Barta and Temple with polynomials for a Coulomb-plus-quadratic potential in a ball

(a) A particle in the unit ball, with ψ = 0 on the boundary, has H = −∇² + V with V = 20r² − 2/r (ħ²/2m = 1). E₀ is its lowest energy. Enclose E₀.
(b) As in (a), with V = 20r² − 3/r.

Bounds are rounded outwards (lower ones down, upper ones up), the second level without V is rounded down, and energy variances are rounded up. Gaps and percentages come from the rounded numbers as printed.

(a) The ground state has no node, so work among radial states. Here ∇²ψ = ψ″ + 2ψ′/r, with weight r².

If ψ > 0 inside, Barta's inequality gives E₀ ≥ inf U, where U = Hψ/ψ.

For ψ = (1 − r)(1 − r/2) = 1 − 3r/2 + r²/2, Hψ = 1/r − r + 20r² − 30r³ + 10r⁴, and
  r(2 − r)(U − 27/4) = 2 − 23r/2 + 27r²/4 + 40r³ − 20r⁴ = (r − 1/4)²[r(30 − 20r) + 109/8] + (75/8)(r − 7/20)² ≥ 0
so E₀ ≥ 27/4 = 6.75.

Without V the second level of this sector is 4π² > 39. As for hydrogen, −(1/5)∇² − 2/r ≥ −1²/(1/5) = −5, which leaves 4/5 of the kinetic energy. As
  V + 2/r = 20r² ≥ 0
H's second level is E₁ ≥ 156/5 − 5 > 26 = ρ. If E₁ ≥ ρ, then (H − E₀)(H − ρ) ≥ 0, so a state of mean energy η < ρ and variance σ² gives Temple's bounds η − σ²/(ρ − η) ≤ E₀ ≤ η.

For ψ = 1 − 3r/2 + r²/2, (H − 10)ψ = 1/r − 10 + 14r + 15r² − 30r³ + 10r⁴. Averaging over the normalized measure, ⟨rⁿ⟩ = 3/(n + 3). Then
  ‖ψ‖² = ⟨1 − 3r + 13r²/4 − 3r³/2 + r⁴/4⟩ = 1 − 9/4 + 39/20 − 3/4 + 3/28 = 2/35
  (ψ, (H − 10)ψ) = ⟨1/r − 23/2 + 59r/2 − 11r² − 91r³/2 + 125r⁴/2 − 30r⁵ + 5r⁶⟩ = 3/2 − 23/2 + 177/8 − 33/5 − 91/4 + 375/14 − 45/4 + 5/3 = −19/840
  ‖(H − 10)ψ‖² = ⟨1/r² − 20/r + 128 − 250r − 164r² + 1040r³ − 815r⁴ − 620r⁵ + 1200r⁶ − 600r⁷ + 100r⁸⟩ = 3 − 30 + 128 − 375/2 − 492/5 + 520 − 2445/7 − 465/2 + 400 − 180 + 300/11 = 226/385
so η = 10 + (−19/840)/(2/35) = 461/48 and σ² = (226/385)/(2/35) − (19/48)² < 10.2. Thus E₀ ≥ 461/48 − 10.2/(26 − 461/48) > 8.98.

So 8.98 ≤ E₀ ≤ 9.61, a gap of 5.7% of the kinetic energy (11.1). Numerically (uncertified) E₀ ≈ 9.398. On the same scale the lower bounds 6.75 and 8.98 miss it by 24% and 3.8%, and the upper by 1.9%.

(b) For ψ = (1 − r)(1 − r/2) = 1 − 3r/2 + r²/2, Hψ = 3/2 − 3r/2 + 20r² − 30r³ + 10r⁴, and
  (2 − r)(U − 3/2) = 3r/2 + 40r² − 20r³ = r²(40 − 20r) + 3r/2 ≥ 0
so E₀ ≥ 3/2 = 1.5.

For ψ = (1 − r)(1 − r + r²/3) = 1 − 2r + 4r²/3 − r³/3, Hψ = 1/r − 2 + 21r² − 40r³ + 80r⁴/3 − 20r⁵/3, and
  r(3 − 3r + r²)(U − 13/3) = 3 − 16r + 10r² + 167r³/3 − 60r⁴ + 20r⁵ = (r − 3/10)²[20r(r − 6/5)² + (709/25 − 56r/15)] + (r − 31/50)² + 79/1250 ≥ 0
so E₀ ≥ 13/3 > 4.33.

As for hydrogen, −(1/4)∇² − 3/r ≥ −(3/2)²/(1/4) = −9, which leaves 3/4 of the kinetic energy. As
  V + 3/r = 20r² ≥ 0
H's second level is E₁ ≥ 117/4 − 9 > 20 = ρ.

For ψ = 1 − 5r/3 + 2r²/3, (H − 6)ψ = 1/(3r) − 5 + 8r + 16r² − 100r³/3 + 40r⁴/3. Averaging over the normalized measure, ⟨rⁿ⟩ = 3/(n + 3). Then
  ‖ψ‖² = ⟨1 − 10r/3 + 37r²/9 − 20r³/9 + 4r⁴/9⟩ = 1 − 5/2 + 37/15 − 10/9 + 4/21 = 29/630
  (ψ, (H − 6)ψ) = ⟨1/(3r) − 50/9 + 149r/9 − 2r²/3 − 164r³/3 + 716r⁴/9 − 400r⁵/9 + 80r⁶/9⟩ = 1/2 − 50/9 + 149/12 − 2/5 − 82/3 + 716/21 − 50/3 + 80/27 = 73/3780
  ‖(H − 6)ψ‖² = ⟨1/(9r²) − 10/(3r) + 91/3 − 208r/3 − 1064r²/9 + 5384r³/9 − 1232r⁴/3 − 2560r⁵/3 + 13840r⁶/9 − 8000r⁷/9 + 1600r⁸/9⟩ = 1/3 − 5 + 91/3 − 52 − 1064/15 + 2692/9 − 176 − 320 + 13840/27 − 800/3 + 1600/33 = 379/1485
so η = 6 + (73/3780)/(29/630) = 1117/174 and σ² = (379/1485)/(29/630) − (73/174)² < 5.37. Thus E₀ ≥ 1117/174 − 5.37/(20 − 1117/174) > 6.02.

So 6.02 ≤ E₀ ≤ 6.42, a gap of 3.4% of the kinetic energy (11.9). Numerically (uncertified) E₀ ≈ 6.297. On the same scale the lower bounds 1.50, 4.33 and 6.02 miss it by 40%, 17% and 2.3%, and the upper by 1.0%.